Covering a molecule with small reduced density matrices: 11 electrons in 7 orbitals of NiCH₃ with its Ni–C bond stretched to 2.60 Å

NiCH₃, with its Ni–C bond stretched from 1.90 to 2.60 Å. Its heavy atoms lie along y. We keep 11 electrons in 7 atom-centred combinations of ROHF/def2-SVP orbitals of the doublet, and freeze the other 26. They are 1 = d(Ni), 2 = dxz(Ni), 3 = dxy(Ni), 4 = d′(Ni), 5 = s(Ni), 6 = sp(C→Ni), 7 = dyz(Ni).

H = Σ h_pq E_pq + ½ Σ (pq|rs)(E_pq E_rs − δ_qr E_ps), where E_pq = a_p†a_q + b_p†b_q, and a and b annihilate up and down electrons. Our bounds are for this finite model, defined by these rounded integrals, with h_pq = h_qp, (pq|rs) = (qp|rs) = (rs|pq) and all others zero. Repulsion integrals under 2 were replaced by their mean field. All energies are in millihartree.
h11 = −8090, h22 = −8112, h33 = −8107, h44 = −8047, h55 = −3829, h66 = −2919, h77 = −8195, h13 = 3, h14 = 49, h15 = 413, h16 = −106, h34 = 3, h35 = 36, h36 = 1, h45 = 431, h46 = −90, h56 = −96
(11|11) = 961, (11|22) = 897, (11|33) = 885, (11|44) = 871, (11|55) = 383, (11|66) = 243, (11|77) = 933, (22|22) = 967, (22|33) = 893, (22|44) = 903, (22|55) = 382, (22|66) = 239, (22|77) = 904, (33|33) = 965, (33|44) = 911, (33|55) = 384, (33|66) = 245, (33|77) = 903, (44|44) = 950, (44|55) = 382, (44|66) = 241, (44|77) = 885, (55|55) = 290, (55|66) = 231, (55|77) = 385, (66|66) = 596, (66|77) = 246, (77|77) = 990
(12|12) = 34, (13|13) = 38, (14|14) = 41, (15|15) = 12, (17|17) = 21, (23|23) = 37, (24|24) = 28, (25|25) = 7, (27|27) = 37, (34|34) = 23, (35|35) = 8, (37|37) = 37, (45|45) = 12, (47|47) = 42, (56|56) = 9, (57|57) = 8
(11|14) = −8, (11|15) = −53, (11|16) = 18, (11|35) = −4, (11|45) = −52, (11|46) = 12, (22|14) = −27, (22|15) = −45, (22|16) = 16, (22|34) = −2, (22|35) = −4, (22|45) = −49, (22|46) = 13, (33|14) = 9, (33|15) = −52, (33|16) = 15, (33|35) = −5, (33|45) = −54, (33|46) = 14, (44|13) = −2, (44|14) = −7, (44|15) = −48, (44|16) = 15, (44|35) = −4, (44|45) = −54, (44|46) = 14, (55|15) = −10, (55|16) = 2, (55|45) = −11, (55|46) = 2, (55|56) = 5, (66|14) = 3, (66|15) = −8, (66|16) = −8, (66|45) = −7, (66|46) = −5, (66|56) = 5, (77|15) = −53, (77|16) = 17, (77|35) = −4, (77|45) = −53, (77|46) = 12
(12|24) = 11, (12|25) = −2, (12|26) = 2, (12|37) = 15, (13|27) = −18, (13|34) = −8, (13|35) = −4, (14|15) = −5, (14|45) = −4, (15|16) = −2, (15|45) = 5, (17|23) = 3, (17|47) = −3, (23|47) = −19, (23|57) = 3, (24|25) = −2, (24|37) = 12, (27|34) = 8, (27|35) = 3, (45|46) = −2, (47|57) = −5

We want to raise a lower bound on the energy E of the lowest doublet by treating small clusters of orbitals exactly. Which clusters should they be, and how much does it matter that they agree where they overlap? The variational 2-RDM (two-electron reduced density matrix) lower bound, or bootstrap, is a semidefinite program. Its unknowns are the one- and two-body moments (expectation values), and it minimizes ⟨H⟩ under conditions that the true state meets. The moments that it finds, the minimizer, need not be those of any state. They can be taken real, and averaged over spin rotations and the changes of orbitals' signs that leave H unchanged. For an open shell, averaging over rotations makes the program smaller but the bound weaker. We start with the sum rules ⟨N⟩ = 11, ⟨E_pq N⟩ = 11⟨E_pq⟩ and ⟨S²⟩ = ¾, and with ⟨O†O⟩ ≥ 0 for every O that removes two electrons (the P condition), adds two (Q) or moves one (G). At each step we try several further conditions, and keep the cheapest that gains at least two thirds as much as the best.

For orbital 1, say, α1 = a1†a1, β1 = b1†b1, α1′ = 1 − α1, n1 = E11, m1 = 2 − n1, q1 = n1 − 1, S1 is its spin, and z1 and s1 project on zero and single occupation. A configuration lists the number of electrons in each orbital. The upper bound comes from a truncated configuration-interaction (CI) trial state, here CI in the configurations 2222111, 2222021 and 2222201, at −41955.514. Its main configurations, with their weights rounded down, are 2222111 62.6%, 2222021 33.6%, 2222201 3.6%. We build several such states with the help of full CI, which is affordable here, and pick one with a small error. Full CI also guides the search, by showing how much is left to gain. Numbers are computed in floating point unless they are called proved. Proved bounds are rounded outwards. Unproved energies and gains can be off by 1 in their last digit, as we round them so that they add up. Working uses the printed numbers, an expectation value given without working uses the unrounded moments, and a 0 may be a small number rounded.

Step 1. P, Q and G give −41962.455, which leaves a gap of 6.941. We show a few of the moments, rounded, in units of 10⁻⁴. We mostly pick ones that differ a lot from the trial state's, or that a test below depends on.
moment | meaning | trial state | minimizer
q5 | excess electrons in s(Ni) | −3006 | −1107
q7 | excess electrons in dyz(Ni) | 0 | 6698
s6 | sp(C→Ni) singly occupied | 6267 | 6751
s7 | dyz(Ni) singly occupied | 10000 | 3300
S1·S6 | spin correlation of d(Ni) and sp(C→Ni) | 0 | −937
E51 | an electron from d(Ni) to s(Ni) | 0 | 551
E61 | an electron from d(Ni) to sp(C→Ni) | 0 | −649
Against the trial state, the minimizer changes the terms of H that move no electrons by −14.38. Among the others, it saves most on moving an electron from d(Ni) to sp(C→Ni) (−3.63), then an electron from d(Ni) to s(Ni) (−2.00), then an electron from d′(Ni) to s(Ni) (−1.71).

Erdahl's T1 condition is ⟨O†O + OO†⟩ ≥ 0 for any sum O of products of three annihilators. The three-body terms cancel. T2 is like T1, but for products of a creator followed by two annihilators. The negative eigenvalues of the whole T1 matrix, over spin orbitals, add up to −664 in those units, with most weight on products of the orbitals 566 (50%), 556 (47%), 456 (1%) and 156 (1%). Those of T2 add up to −3473, led by 1†56 (22%), 4†56 (13%), 6†56 (10%) and 5†56 (6%).

To find the numbered tests, we scan thousands of simple inequalities at the minimizer, and pick a few that it breaks, favouring short ones with a large estimated gain.

(1) An odd number of electrons in d(Ni), s(Ni) and sp(C→Ni) leaves a net spin. With Y = m1 + q5 + q6 − 1 and T = S1 + S5 + S6, Y + 2Tz is odd, so its square is at least 1, and averaging over rotations gives 3Y² + 4T² ≥ 3.
⟨Y²⟩ = ⟨3 − m1 − 2 q5 − 2 q6 + 2 z1 − s5 − s6 + 2 m1q5 + 2 m1q6 + 2 q5q6⟩ = 30000 − 2851 − 2(−1107) − 2(2652) + 2(14) − 6647 − 6751 + 2(−268) + 2(828) + 2(−3032) = 5745
⟨T²⟩ = ⟨¾ s1 + ¾ s5 + ¾ s6 + 2 S1·S5 + 2 S1·S6 + 2 S5·S6⟩ = ¾(2823) + ¾(6647) + ¾(6751) + 2(148) + 2(−937) + 2(−4023) ≈ 2542
⟨3Y² + 4T² − 3⟩ = 3(5745) + 4(2542) − 30000 = −2597, which is impossible. The trial state gives 196.

(2) X = q5 + q6, the electrons in s(Ni) and sp(C→Ni) less 2, takes integer values, so X² ≥ X.
⟨X⟩ = ⟨q5 + q6⟩ = −1107 + 2652 = 1545
⟨X²⟩ = ⟨2 − s5 − s6 + 2 q5q6⟩ = 20000 − 6647 − 6751 + 2(−3032) = 538
⟨½X(X − 1)⟩ = ½(538) − ½(1545) = −503.5, which is impossible. The trial state gives 0.

We can ask that a few orbitals have a positive reduced density matrix, with only the electron numbers and spins that the other orbitals can complete. Its higher moments are new unknowns, shared with any other condition on those orbitals.
A condition's cost is its number of Lagrange multipliers: one for an equation or inequality, and r(r + 1)/2 for each spin block with r rows, which makes 3724 for P, Q and G. Its least eigenvalue is that of its matrix at the current minimizer, in the moments' units, with a row for each distinct product of operators. Its gain is the rise in the bound when we add it and solve again. A density matrix has a row for each allowed state. Higher moments are chosen to make the least eigenvalue as large as possible, even where kept conditions share them.
We rank the small sets of orbitals by an estimate of their gain, and try the leading ones and a few others. Once we have kept two sets of four orbitals, we rank only sets of three, and try a set of four only if a test points to it or it was a runner-up in the last step.
condition | cost | least eigenvalue | gain
density matrix of {5,6} | 14 | −101 | 4.049
density matrix of {1,5,6} | 70 | −69 | 5.044
density matrix of {2,4,6} | 70 | 0 | 0.000
density matrix of {3,5,6} | 70 | −64 | 4.074
density matrix of {4,5,6} | 70 | −69 | 4.891
density matrix of {1,3,5,6} | 297 | −29 | 5.079
density matrix of {1,4,5,6} | 297 | −31 | 6.078
We keep the density matrix of {1,5,6}, and the gap falls to 1.897.

T2′ extends T2 by letting each of its two squares add its own single annihilators, on any of the same orbitals, to O. Braces limit O to some orbitals. Doublet or quartet limits O to that spin.
How much of that density matrix was needed? Each of these follows from it, and is tried in its place.
condition | cost | least eigenvalue | gain | part of its gain
T1 on {1,5,6} | 37 | −300 | 3.726 | 74%
density matrices of {1,5}, {1,6} and {5,6} | 42 | −101 | 4.051 | 80%
quartet T2 on {1,5,6} | 45 | −147 | 0.198 | 4%
T2′ on {1,5,6} | 606 | −147 | 1.107 | 22%
T1 on {1,5,6} plus T2′ on {1,5,6} | 643 | – | 4.005 | 79%

Step 2.
moment | meaning | trial state | minimizer
q7 | excess electrons in dyz(Ni) | 0 | 817
s7 | dyz(Ni) singly occupied | 10000 | 9182
S5·S7 | spin correlation of s(Ni) and dyz(Ni) | 327 | 542
E64 | an electron from d′(Ni) to sp(C→Ni) | 0 | −303
E54E65 | electrons from d′(Ni) to s(Ni) and from s(Ni) to sp(C→Ni) | 0 | 484

(3) This tests the amplitude for moving an electron from d′(Ni) to sp(C→Ni) with the T1 operators u = a5a6b6, v = b4a5a6 and w = a5b5a6, writing (u,v) for ⟨u†v + vu†⟩.
(u,u) = ⟨α5α6β6 + α5′α6′β6′⟩ = ⟨½ − ½ s6 + ½ q5q6⟩ = 5000 − ½(6322) + ½(−3651) = 13.5
(v,v) = ⟨β4α5α6 + β4′α5′α6′⟩ = ⟨¼ + ¼ q5 + ¼ q6 − ¼ m4q5 − ¼ m4q6 + ¼ q5q6 − ⅓ S4·S5 − ⅓ S4·S6 + ⅓ S5·S6⟩ = 2500 + ¼(−2855) + ¼(2968) − ¼(112) − ¼(−15) + ¼(−3651) − ⅓(−12) − ⅓(−71) + ⅓(−4648) ≈ 70
(w,w) = ⟨α5β5α6 + α5′β5′α6′⟩ = ⟨½ − ½ s5 + ½ q5q6⟩ = 5000 − ½(6256) + ½(−3651) = 46.5
(u,v) = ⟨−b6†b4 + b6†b4α5 + b6†b4α6⟩ = ⟨−⅙ E64 + ½ E64n6 + ⅓ E64q5 + ⅙ E54E65⟩ = −⅙(−303) + ½(−214) + ⅓(44) + ⅙(484) ≈ 39
(u,w) = ⟨b6†b5 − b6†b5α5 − b6†b5α6⟩ = ⟨−½ E65n6 + ½ E65m5⟩ = −½(6415) + ½(6387) = −14
(v,w) = ⟨b5†b4 − b5†b4α5 − b5†b4α6⟩ = ⟨⅙ E54 − ½ E54n5 − ⅓ E54q6 − ⅙ E64E56⟩ = ⅙(456) − ½(154) − ⅓(149) − ⅙(−636) ≈ 55
For O = 3u − 2v + 2w, (O,O) = 9(13.5) + 4(70) + 4(46.5) − 12(39) + 12(−14) − 8(55) = −488.5, which is impossible. The trial state gives 33.

(4) This tests the amplitude for moving an electron from d′(Ni) to s(Ni) with the T2 operators u = E75a6, v = E76a5 and w = E74a6.
(u,u) = ⟨½ + ½ q5q6 − ½ q5q7 − ½ q6q7 − 2 S5·S7⟩ = 5000 + ½(−3651) − ½(34) − ½(35) − 2(542) = 2056
(v,v) = ⟨½ + ½ q5q6 − ½ q5q7 − ½ q6q7 − 2 S6·S7⟩ = 5000 + ½(−3651) − ½(34) − ½(35) − 2(−530) = 4200
(w,w) = ⟨½ + ½ q6 − ½ q7 − ½ m4q6 + ½ m4q7 − ½ q6q7 − 2 S4·S7⟩ = 5000 + ½(2968) − ½(817) − ½(−15) + ½(495) − ½(35) − 2(2) = 6309
(u,v) = ⟨−¼ − ¼ q5q6 + ¼ q5q7 + ¼ q6q7 − S5·S6 + S5·S7 + S6·S7⟩ = −2500 − ¼(−3651) + ¼(34) + ¼(35) − (−4648) + 542 + (−530) = 3090
(u,w) = ⟨½ E54 + ½ E54q6 + E74E57⟩ = ½(456) + ½(149) + 198 = 500.5
(v,w) = ⟨½ E64E56 − ½ E74E57⟩ = ½(−636) − ½(198) = −417
For O = 7u − 5v − w, (O,O) = 49(2056) + 25(4200) + 6309 − 70(3090) − 14(500.5) + 10(−417) = −15424, which is impossible. The trial state gives 8019.

An independent density matrix keeps its higher moments to itself, which matters only if it has two or more orbitals in common with another.
condition | cost | least eigenvalue | gain if independent | gain
density matrix of {1,2,3} | 70 | 0 | – | 0.000
density matrix of {2,4,6} | 70 | −0.67 | – | 0.007
density matrix of {4,5,6} | 70 | −22 | 0.783 | 0.786
density matrix of {5,6,7} | 70 | −26 | 0.569 | 0.583
density matrix of {3,4,5,6} | 297 | −13 | 0.831 | 0.833
density matrix of {4,5,6,7} | 297 | −18 | 1.095 | 1.100
We keep the density matrix of {4,5,6}, and the gap falls to 1.111.

Step 3.
moment | meaning | trial state | minimizer
q7 | excess electrons in dyz(Ni) | 0 | 164
s7 | dyz(Ni) singly occupied | 10000 | 9835
S5·S7 | spin correlation of s(Ni) and dyz(Ni) | 327 | 501
E64 | an electron from d′(Ni) to sp(C→Ni) | 0 | −172
E75E67 | electrons from s(Ni) to dyz(Ni) and from dyz(Ni) to sp(C→Ni) | −4545 | −4773

The negative eigenvalues of T1 add up to −223, led by 567 (61%), 566 (13%), 667 (9%) and 557 (9%). Those of T2 add up to −1138, led by 7†56 (14%), 6†67 (11%), 5†57 (9%) and 5†56 (8%).

(5) This tests the amplitude for moving an electron from s(Ni) to sp(C→Ni) with the T1 operators u = a5a6b7, v = a5b5a7 and w = a6b6a7.
(u,u) = ⟨α5α6β7 + α5′α6′β7′⟩ = ⟨¼ + ¼ q5q6 + ¼ q5q7 + ¼ q6q7 + ⅓ S5·S6 − ⅓ S5·S7 − ⅓ S6·S7⟩ = 23
(v,v) = ⟨α5β5α7 + α5′β5′α7′⟩ = ⟨½ − ½ s5 + ½ q5q7⟩ = 1888
(w,w) = ⟨α6β6α7 + α6′β6′α7′⟩ = ⟨½ − ½ s6 + ½ q6q7⟩ = 1870
(u,v) = ⟨−a6†b7†b5a7⟩ = ⟨−⅙ E65 − ⅙ E65q7 − ⅓ E75E67⟩ = 153
(u,w) = ⟨a7†b6†b7a5⟩ = ⟨⅙ E65 + ⅙ E65q7 + ⅓ E75E67⟩ = −153
(v,w) = ⟨a6†b6†b5a5⟩ = ⟨½ E65²⟩ = 1100
For O = 6u − v + w, (O,O) = 36(23) + 1888 + 1870 − 12(153) + 12(−153) − 2(1100) = −1286, which is impossible. The trial state gives 217.

condition | cost | least eigenvalue | gain if independent | gain
density matrix of {1,2,3} | 70 | 0 | – | 0.000
density matrix of {3,4,5} | 70 | 0 | 0.000 | 0.000
density matrix of {3,5,6} | 70 | −0.96 | 0.004 | 0.004
density matrix of {5,6,7} | 70 | −20 | 0.181 | 0.191
density matrix of {1,5,6,7} | 297 | −12 | 0.285 | 0.285
density matrix of {3,4,5,6} | 297 | −0.60 | 0.045 | 0.047
density matrix of {4,5,6,7} | 297 | −12 | 0.310 | 0.314
The last addition has cut the gain of the density matrix of {3,4,5,6} from 0.833 to 0.047. We keep the density matrix of {4,5,6,7}, and the gap falls to 0.797.

Step 4. The unit is now 10⁻⁵.
moment | meaning | trial state | minimizer
m3 | holes in dxy(Ni) | 0 | 1002
q7 | excess electrons in dyz(Ni) | 0 | 2285
s7 | dyz(Ni) singly occupied | 100000 | 97715
E61 | an electron from d(Ni) to sp(C→Ni) | 0 | −1009
E64 | an electron from d′(Ni) to sp(C→Ni) | 0 | −1365
Against the trial state, the minimizer changes the terms of H that move no electrons by +0.61. Among the others, it saves most on moving an electron from d′(Ni) to sp(C→Ni) (−0.38), then an electron from d(Ni) to sp(C→Ni) (−0.32), then two electrons from dxz(Ni) and dxy(Ni) to s(Ni) and dyz(Ni) (−0.23).

condition | cost | least eigenvalue | gain if independent | gain
density matrix of {1,2,3} | 70 | 0 | – | 0.000
density matrix of {1,2,4} | 70 | 0 | – | 0.000
density matrix of {1,5,7} | 70 | −2.2 | 0.033 | 0.035
density matrix of {3,5,6} | 70 | −2.6 | 0.004 | 0.004
density matrix of {1,4,5,6} | 297 | −4.2 | 0.113 | 0.115
density matrix of {1,5,6,7} | 297 | −2.5 | 0.063 | 0.066
We keep the density matrix of {1,4,5,6}, and the gap falls to 0.682.

In one more step we solve with 6 conditions, but the one that we would keep narrows the gap by only 5%. We stop without it.

These four additions cost 734. Leaving out each addition in turn would lose 0.000, 0.000, 0.181 and 0.115. So the density matrix of {1,5,6}, for one, could now be dropped. For comparison, P, Q and G would leave 0.802 with the density matrices of all triples at a cost of 2450, or 2.113 with all of T1 at a cost of 6958, or 1.758 with all of T2′ at a cost of 74781.

For the member of the multiplet with Sz = S, which S₊ annihilates, instead of the average over rotations, P, Q and G alone would cost 10675 and leave an energy gap of 2.051.

For the conditions that we kept, the Lagrange multipliers write H as a constant plus terms with nonnegative expectation values (a sum-of-squares certificate, too long to print). Rounding them and the trial state, checking in exact arithmetic and rounding the result outwards proves −41956.197 ≤ E ≤ −41955.513.
Evaluating the certificate in the trial state shows where the remaining gap is, rounded so as to add up: 0.027 in P, 0.251 in Q, 0.074 in G, 0.009 in the density matrix of {1,5,6}, 0.010 in the density matrix of {4,5,6}, 0.121 in the density matrix of {4,5,6,7} and 0.190 in the density matrix of {1,4,5,6}. Full CI gives −41956.073, so 0.559 of the gap is the trial state's own error.